Magnetization steps of spins 1 on a ring of 3 diamonds

All 9 sites have spin s = 1. H = Σ J Sᵢ·Sⱼ over 15 bonds:
J = 3 on 2–3, 5–6, 8–9
J = 1 on 1–2, 1–3, 1–8, 1–9, 2–4, 3–4, 4–5, 4–6, 5–7, 6–7, 7–8, 7–9
Bound the lowest energy E(S) of each total spin. With M the total Sᶻ, which M are provably the ground state's in H − hM?

Bounds on E(S) are rounded outwards (lower ones down, upper ones up). Gaps, steps and percentages come from the printed numbers.

The polarized state has E(9) = 12×1 + 3×3 = 21. A magnon Σ uᵢS⁻ᵢ lowers this by ε if εuᵢ = Σⱼ J sⱼ(uᵢ − uⱼ). Here Σⱼ J sⱼ is 4 on {1,4,7} and 5 on {2,3,5,6,8,9}, which leads to ε(ε − 6)(ε − 8)³(ε² − 6ε + 6)² = 0. The largest ε is 8 (3-fold). With each spin split into 2s spins 1/2, magnons are bosons whose hard cores and SᶻSᶻ repulsion (J > 0) only raise the energy, so E(9 − k) ≥ 21 − 8k, and ε is the saturation field. A mode with this ε has u = 1 on {2} and −1 on {3}, and 0 elsewhere. Others live on {5,6} and {8,9}. No bond joins these sets, so the bound is attained for k ≤ 3, and M jumps by at least 3 at h = 8.

For S = 3, split H − 2M into solvable pieces, whose minima add up to a lower bound. S(A) sums the spins on the sites A, and a ⊗ b → c gives the sizes of two spins and of their sum. M′ is a piece's own M:
  S₂·S₃ is least at 1 ⊗ 1 → 0: −2; likewise S₅·S₆ and S₈·S₉
  0.5 S(1,2,3)² − M′ is least at spin 0: 0.5×0 − 1×0 = 0; likewise S(1,8,9)², S(2,3,4)², S(4,5,6)², S(5,6,7)² and S(7,8,9)²
Bonds in several pieces get their full J: 3×1 = 3 on 2–3 (and bonds equivalent by symmetry). The pieces' fields total 2×1 = 2 on every site. Subtract the squares' s(s+1) terms, 18. The sum is −3×2 − 18 = −24, so at M = S, E(S) ≥ −24 + 2S.

A moment bound minimizes ⟨H⟩ requiring only ⟨O†O⟩ ≥ 0 for spin polynomials O of a given degree (at degree 3, scalars and vectors on connected sites), and that S² acts as S(S+1) in the moments used. From degree 2 it also uses two facts about a sector's lowest state: ⟨[H, Sᵢ·Sⱼ×Sₖ]⟩ = 0, and ⟨[O, [H, O]]⟩ ≥ 0 for O = Σ c Sᵢ·Sⱼ. At S = 3 the sizes are 5 (<0.1 s), 52 (<0.1 s) and 177 (0.1 s) moments. Certified bounds on E(S), with the pieces retuned for each S:
S | multiplets | magnons ≥ | pieces ≥ | degree 1 ≥ | degree 2 ≥ | degree 3 ≥ | trial ≤
8 | 8 | 13.000 | 13.000 | 2.999 | 11.999 | 12.993 | 13.000
7 | 36 | 5.000 | 5.000 | −3.584 | 3.999 | 4.985 | 5.000
6 | 111 | −3.000 | −3.000 | −9.166 | −3.001 | −3.001 | −3.000
5 | 258 | −11.000 | −8.000 | −13.746 | −9.001 | −8.019 | −7.999
4 | 468 | −19.000 | −13.000 | −17.325 | −14.000 | −13.001 | −12.999
3 | 672 | −27.000 | −18.000 | −19.899 | −18.001 | −18.001 | −17.999
2 | 750 | −35.000 | −20.000 | −21.465 | −18.974 | −18.001 | −17.999
1 | 603 | −43.000 | −22.000 | −22.001 | −18.872 | −18.001 | −17.999
0 | 232 | −51.000 | −24.000 | −21.001 | −18.378 | −18.001 | −17.999

Relative to the spectrum's width, about 21 + 17.999 = 38.999, the worst gaps to the trial energies are 85% for magnons (at S = 0), 15% for pieces (at S = 0), 26% for degree 1 (at S = 8), 2.6% for degree 2 (at S = 5) and 0.051% for degree 3 (at S = 5).

M = S is lowest wherever its trial energy − hS is below the lower bound − hS′ of every other spin S′. That proves these steps below saturation:
  M = 3 between h = −17.999 + 18.001 = 0.002 and −13 + 17.999 = 4.999
  M = 6 between h = −3 + 8 = 5 and 5 + 3 = 8
The widest of these, at 1/3 of the full M, spans 62% of the saturation field. The table leaves M = 0, 1, 2, 4 and 5 undecided.